Ground state of a quantum tree with seven Dirichlet ends

The wires are AB, BC, CD, CE, DF, EG, GH, GI, GJ, IK, IL, JM, KN, BO, DO, EO, JO, KO, LO, LO of length 1. On each, the Hamiltonian is −d²/dx². At an end marked O, ψ = 0. At the vertices A to N, ψ is continuous and its outgoing slopes add up to zero. Bound the lowest level λ₁.

Bounds are rounded outwards (lower ones down, upper ones up), and the tabulated energies are rounded up. Gaps come from the printed bounds.

The total length is 20, and cutting AB, DF, GH, JM or KN would isolate a part from O, so rearrangement onto an interval with one free end gives λ₁ ≥ π²/1600 ≥ 0.00616.

The torsion function w solves −w″ = 1. Its vertex values, named after the vertices, obey Σ(own − neighbour's)/ℓ = Σℓ/2, summed over a vertex's wires, of lengths ℓ:

2A − 2B = 1
−2A + 6B − 2C = 3
−2B + 6C − 2D − 2E = 3
−2C + 6D − 2F = 3
−2C + 6E − 2G = 3
−2D + 2F = 1
−E + 4G − H − I − J = 2
−2G + 2H = 1
−2G + 6I − 2K − 2L = 3
−2G + 6J − 2M = 3
−2I + 6K − 2N = 3
−2I + 6L = 3
−2J + 2M = 1
−2K + 2N = 1

So (A, B, C, D, E, F, G, H, I, J, K, L, M, N) = (437, 366, 448, 366, 399, 437, 536, 607, 444, 410, 364, 219, 481, 435)/142.

wire | ℓ | w, with x from the first end | maximum | ∫w | ∫w²
AB | 1 | 437/142 − x²/2 | 3.077 at A | 2.9108 | 8.495
BC | 1 | 183/71 + 153x/142 − x²/2 | 3.155 at C | 2.9495 | 8.729
CD | 1 | 224/71 − 11x/142 − x²/2 | 3.155 at C | 2.9495 | 8.729
CE | 1 | 224/71 + 11x/71 − x²/2 | 3.167 at x = 11/71 | 3.0657 | 9.410
DF | 1 | 183/71 + x − x²/2 | 3.077 at F | 2.9108 | 8.495
EG | 1 | 399/142 + 104x/71 − x²/2 | 3.775 at G | 3.3756 | 11.474
GH | 1 | 268/71 + x − x²/2 | 4.275 at H | 4.1080 | 16.898
GI | 1 | 268/71 − 21x/142 − x²/2 | 3.775 at G | 3.5340 | 12.526
GJ | 1 | 268/71 − 55x/142 − x²/2 | 3.775 at G | 3.4143 | 11.725
IK | 1 | 222/71 − 9x/142 − x²/2 | 3.127 at I | 2.9284 | 8.603
IL | 1 | 222/71 − 77x/71 − x²/2 | 3.127 at I | 2.4178 | 6.057
JM | 1 | 205/71 + x − x²/2 | 3.387 at M | 3.2207 | 10.395
KN | 1 | 182/71 + x − x²/2 | 3.063 at N | 2.8967 | 8.413
BO | 1 | 183/71 − 295x/142 − x²/2 | 2.577 at B | 1.3721 | 2.438
DO | 1 | 183/71 − 295x/142 − x²/2 | 2.577 at D | 1.3721 | 2.438
EO | 1 | 399/142 − 164x/71 − x²/2 | 2.810 at E | 1.4883 | 2.874
JO | 1 | 205/71 − 339x/142 − x²/2 | 2.887 at J | 1.5270 | 3.028
KO | 1 | 182/71 − 293x/142 − x²/2 | 2.563 at K | 1.3650 | 2.412
LO | 1 | 219/142 − 74x/71 − x²/2 | 1.542 at L | 0.8545 | 0.930
LO | 1 | 219/142 − 74x/71 − x²/2 | 1.542 at L | 0.8545 | 0.930

For a positive function, the least value of −w″/w is a lower bound (Barta), so λ₁ ≥ 1/max w ≥ 0.2339. As a trial state, w gives λ₁ ≤ ∫w/∫w² ≈ 49.515/145.00, at most 0.3415.

Grounding one more vertex (ψ = 0 there) gives a lowest level of at most λ₂. The new torsion function peaks at 4.161 for A, 4.035 for B, 139/38 for C, 4.035 for D, 2.896 for E, 4.161 for F, 27/10 for G, 2.915 for H, 41/14 for I, 2.942 for J, 171/46 for K, 133/34 for L, 3.649 for M and 4.013 for N. With G grounded it has A = 27/10, B = 11/5, C = 12/5, D = 11/5, E = 13/10, F = 27/10, H = 1/2, I = 18/13, J = 1, K = 22/13, L = 25/26, M = 3/2, N = 57/26 and peaks at A and at F, so Barta gives λ₂ ≥ 0.370.

With more digits, the energy of w is 49.5153/144.996 ≈ 0.34149, and its variance is 20/144.996 − 0.34149² ≈ 0.02132. Temple's bound is 0.34149 − 0.02132/(0.37 − 0.34149), which leaves nothing. Each further step solves −v″ = w and replaces w by v. The table gives its energy and variance, and Temple's bound both with λ₂ ≥ 0.37 and with λ₂ ≥ 0.495, which an exact count of levels proves.

step | upper | variance | lower, with 0.37 | with 0.495 | smaller gap/upper | time so far
1 | 0.3415 | 0.02132 | no bound | 0.2026 | 41% | <1 ms
2 | 0.3350 | 0.00044 | 0.3224 | 0.3322 | 0.84% | 3 ms
3 | 0.334184 | 8.83×10⁻⁵ | 0.33171 | 0.33363 | 0.17% | 5 ms
4 | 0.333953 | 2.85×10⁻⁵ | 0.33316 | 0.33377 | 0.055% | 8 ms